Proving the ground-state spin of a seven-site cluster with 13 bonds as a site energy varies

The seven sites have one orbital each, and the 13 bonds are 1–2–3–4, 1–3, 1–4, 1–5, 1–6, 1–7, 2–4, 2–5, 2–7, 3–5 and 3–6. The Hamiltonian is H = −t Σ hᵢⱼ + U Σ nᵢ↑nᵢ↓, where hᵢⱼ = Σσ (c†ᵢσ cⱼσ + h.c.) hops along a bond. Here t = −1 and U = 4, so energies are in units of |t|.

Let H(λ) be this Hamiltonian with the energy of sites 4 and 5 raised by λ. E(S) is the finite model's lowest energy with nine electrons and total spin S. Which spin is lowest at each point of 2 ≤ λ ≤ 5?

Lower bounds are rounded down, intervals where the spin is proved are rounded inwards, and those that contain a crossing outwards. Percentages come from the printed intervals.

Values on a grid prove nothing in between, but each E is a minimum of functions linear in λ, and so is concave. It therefore lies above the chord through any two lower bounds, between their points, and below the straight line ⟨H(λ)⟩ of any one trial state, whose slope is that state's occupation of the shifted sites. The lower bounds below come from verified Cholesky factorizations (the numbers of multiplets are 490 for S = 1/2 and 224 for S = 3/2; 0.4 s in all), and the lines from the lowest state at each point, rounded upwards.

λ | E(1/2) ≥ | line above E(1/2) | E(3/2) ≥ | line above E(3/2) | other spins ≥
2 | 5.0185 | 0.7763 + 2.1212λ | 4.7496 | 0.6868 + 2.0315λ | 8.6585
3 | 6.7990 | 2.01 + 1.5964λ | 6.7168 | 1.0019 + 1.9051λ | 10.7349
3.3 | 7.2687 | 2.2035 + 1.535λ | 7.2829 | 1.1162 + 1.8688λ | 11.3502
5 | 9.4053 | 5.2642 + 0.8283λ | 10.2838 | 1.9843 + 1.66λ | 14.8043

The lines above E(1/2) from λ = 3.3 and 5 meet at λ ≈ 4.33097, at a height of 8.8515. The nearest rival chord, under E(3/2), is at 9.1028 there and clears both ends too, so S = 1/2 on that whole interval. Between λ = 3 and 3.3, the chord under E(1/2) minus the line 1.0019 + 1.9051λ above E(3/2) goes from 0.0818 to −0.02003, which gives S = 3/2 from 3 up to 3.240. Between λ = 3.3 and 3, the chord under E(3/2) minus the line 2.2035 + 1.535λ above E(1/2) goes from 0.0139 to −0.0917, which gives S = 1/2 from 3.3 down to 3.261. The points were chosen one at a time, each near the middle of a long stretch that was still open. Using every interval's chords and the lines from its two ends, they decide this much:

point added | proved | share of the range left open
2 and 5 | S = 3/2 on (2, 2.47); S = 1/2 on (4.14, 5) | 56%
3 | S = 3/2 on (2, 3.13); S = 1/2 on (3.45, 5) | 11%
3.3 | S = 3/2 on (2, 3.252); S = 1/2 on (3.261, 5) | 0.30%

The quartet and the doublet cross somewhere in 3.252 ≤ λ ≤ 3.261. At λ = 3.3 their lines' slopes are 1.8688 and 1.535, so raising λ favours the doublet.